Superlattice of three kinds of layer, with ε₁, ε₂, ε₃, ε₄, ε₅, ε₆ and ε₇

An infinite stack has layers of kinds A, B and C. A bracket is 1 if the layers that end at i match it, forwards or backwards, and 0 otherwise, where a dot matches any layer. The energy is the sum over i of w = ε₁[B] + ε₂[C] + ε₃[AB] + ε₄[AC] + ε₅[BC] + ε₆[A.C] + ε₇[B.B]. Bound the least energy per layer, E₀, over all sequences, for (ε₁, ε₂, ε₃, ε₄, ε₅, ε₆, ε₇) = (3, −2, −5, −2, 3, 1, 2), (2, −2, 1, −1, 1, −2, 1) and (1, −1, 2, −1, −2, 2, 2).

A sequence is a walk v → v′ on 9 states, the last two symbols, and w(x) is the cost of appending x. For any function u, u(v′) − u(v) telescopes, so E₀ ≥ min [w + u(v′) − u(v)] over all steps. Any cycle's mean cost is an upper bound, and the best u reaches the minimum mean cycle.

For (3, −2, −5, −2, 3, 1, 2), no step is cheaper than appending A to AB, so E₀ ≥ −5. Let fₖ(v) = min [w + fₖ₋₁(v′)], with f₀ = 0, be the least cost of k steps from v.

v | w(A) | w(B) | w(C) | f₁ | f₂ | f₃ | f₄
AA | 0 | −2 | −3 | −3 | −7 | −11 | −13
AB | −5 | 3 | 2 | −5 | −9 | −11 | −15
AC | −2 | 6 | −1 | −2 | −6 | −9 | −13
BA | 0 | 0 | −4 | −4 | −6 | −10 | −13
BB | −5 | 5 | 1 | −5 | −9 | −11 | −15
BC | −2 | 8 | −2 | −2 | −6 | −9 | −13
CA | 1 | −2 | −4 | −4 | −7 | −11 | −13
CB | −4 | 3 | 1 | −4 | −8 | −10 | −14
CC | −1 | 6 | −2 | −2 | −5 | −8 | −12

Cutting the walk into free pieces of k steps gives E₀ ≥ min fₖ/k = −5, −9/2, −11/3, −15/4. Karp's algorithm finds the cycle (ABAC), which gives E₀ ≤ −13/4, leaving gaps of 21%, 15%, 5.1%, 6.1%. Gaps are relative to the full range of the energy per layer, from the minimum to the maximum mean cycle, 33/4. Take u = min [fₖ + (13/4)k] over k = 0 to 4. Then no excess Δ = w + u(v′) − u(v) + 13/4 is negative:

v | u | Δ(A) | Δ(B) | Δ(C)
AA | −5/4 | 13/4 | 0 | 3/2
AB | −5/2 | 0 | 25/4 | 31/4
AC | 0 | 0 | 31/4 | 9/4
BA | −3/4 | 11/4 | 3/2 | 0
BB | −5/2 | 0 | 33/4 | 27/4
BC | 0 | 0 | 39/4 | 5/4
CA | −5/4 | 17/4 | 0 | 1/2
CB | −3/2 | 0 | 21/4 | 23/4
CC | 0 | 1 | 31/4 | 5/4

Δ vanishes along AC → CA → AB → BA → AC, which repeats (ABAC), so E₀ = (ε₁ + ε₂ + 2ε₃ + 2ε₄)/4 = −13/4. No other cycle ties. A cheapest fault, …(ABAC) AC (ABAC)…, pays 1/2 on CA → AC. Now vary ε₂ alone. As E₀ is concave, certificates at the crossings and limits (not shown) prove the whole table.

a ground state | E₀ | range
(C) | ε₂ | ε₂ ≤ −4
(AC) | (ε₂ − 4)/2 | −4 ≤ ε₂ ≤ −3
(ABAC) | (ε₂ − 11)/4 | −3 ≤ ε₂ ≤ 1
(AB) | −5/2 | ε₂ ≥ 1

For (2, −2, 1, −1, 1, −2, 1), no step is cheaper than appending C to AA, so E₀ ≥ −2 − 1 − 2 = −5.

v | w(A) | w(B) | w(C) | f₁ | f₂ | f₃ | f₄
AA | 0 | 3 | −5 | −5 | −9 | −12 | −15
AB | 1 | 2 | −3 | −3 | −5 | −8 | −11
AC | −1 | 3 | −4 | −4 | −7 | −10 | −14
BA | 0 | 4 | −3 | −3 | −7 | −10 | −13
BB | 1 | 3 | −1 | −1 | −3 | −6 | −9
BC | −1 | 4 | −2 | −2 | −5 | −8 | −12
CA | −2 | 3 | −3 | −3 | −7 | −11 | −14
CB | −1 | 2 | −1 | −1 | −4 | −8 | −11
CC | −3 | 3 | −2 | −3 | −6 | −10 | −14

So E₀ ≥ min fₖ/k = −5, −9/2, −4, −15/4. Karp's algorithm finds the cycle (AACC), which gives E₀ ≤ −7/2, leaving gaps of 23%, 15%, 7.7%, 3.8%. Gaps are relative to the full range, 13/2. Take u = min [fₖ + (7/2)k] over k = 0 to 4. Then no excess Δ = w + u(v′) − u(v) + 7/2 is negative:

v | u | Δ(A) | Δ(B) | Δ(C)
AA | −2 | 7/2 | 17/2 | 0
AB | 0 | 9/2 | 11/2 | 1/2
AC | −1/2 | 5/2 | 7 | 0
BA | 0 | 3/2 | 15/2 | 0
BB | 0 | 9/2 | 13/2 | 5/2
BC | 0 | 2 | 15/2 | 3/2
CA | −1/2 | 0 | 7 | 1/2
CB | 0 | 5/2 | 11/2 | 5/2
CC | 0 | 0 | 13/2 | 3/2

Δ vanishes along CC → CA → AA → AC → CC, which repeats (AACC), so E₀ = (ε₂ + ε₄ + 2ε₆)/2 = −7/2. No other cycle ties. A cheapest fault, …(AACC) ACC (AACC)…, pays 1/2 on CA → AC. Now vary ε₄ alone.

a ground state | E₀ | range
(AC) | ε₄ − 1 | ε₄ ≤ −5
(ACC) | (2ε₄ − 8)/3 | −5 ≤ ε₄ ≤ −2
(AACC) | (ε₄ − 6)/2 | −2 ≤ ε₄ ≤ 2
(C) | −2 | ε₄ ≥ 2

For (1, −1, 2, −1, −2, 2, 2), no step is cheaper than appending C to BB, so E₀ ≥ −1 − 2 = −3.

v | w(A) | w(B) | w(C) | f₁ | f₂ | f₃ | f₄
AA | 0 | 3 | 0 | 0 | −1 | −4 | −5
AB | 2 | 1 | −1 | −1 | −2 | −4 | −6
AC | −1 | −1 | 1 | −1 | −4 | −5 | −7
BA | 0 | 5 | −2 | −2 | −3 | −6 | −7
BB | 2 | 3 | −3 | −3 | −4 | −6 | −8
BC | −1 | 1 | −1 | −1 | −3 | −5 | −7
CA | 2 | 3 | −2 | −2 | −3 | −6 | −7
CB | 4 | 1 | −3 | −3 | −4 | −6 | −8
CC | 1 | −1 | −1 | −1 | −4 | −5 | −7

So E₀ ≥ min fₖ/k = −3, −2, −2, −2. Karp's algorithm finds the cycle (ACBC), which gives E₀ ≤ −7/4, leaving gaps of 24%, 4.8%, 4.8%, 4.8%. Gaps are relative to the full range, 21/4. Take u = min [fₖ + (7/4)k] over k = 0 to 4. Then no excess Δ = w + u(v′) − u(v) + 7/4 is negative:

v | u | Δ(A) | Δ(B) | Δ(C)
AA | 0 | 7/4 | 19/4 | 5/4
AB | 0 | 3 | 3/2 | 3/4
AC | −1/2 | 1/2 | 0 | 11/4
BA | −3/4 | 5/2 | 15/2 | 0
BB | −5/4 | 17/4 | 19/4 | 0
BC | 0 | 0 | 3/2 | 1/4
CA | −3/4 | 9/2 | 11/2 | 0
CB | −5/4 | 25/4 | 11/4 | 0
CC | −1/2 | 5/2 | 0 | 3/4

Δ vanishes along BC → CA → AC → CB → BC, which repeats (ACBC), so E₀ = (ε₁ + 2ε₂ + 2ε₄ + 2ε₅)/4 = −7/4. No other cycle ties. A cheapest fault, …(ACBC) CBC (ACBC)…, pays 1/4 on BC → CC. Now vary ε₂ alone.

a ground state | E₀ | range
(C) | ε₂ | ε₂ ≤ −3
(BCC) | (2ε₂ − 3)/3 | −3 ≤ ε₂ ≤ −3/2
(ACBC) | (2ε₂ − 5)/4 | −3/2 ≤ ε₂ ≤ 5/2
(A) | 0 | ε₂ ≥ 5/2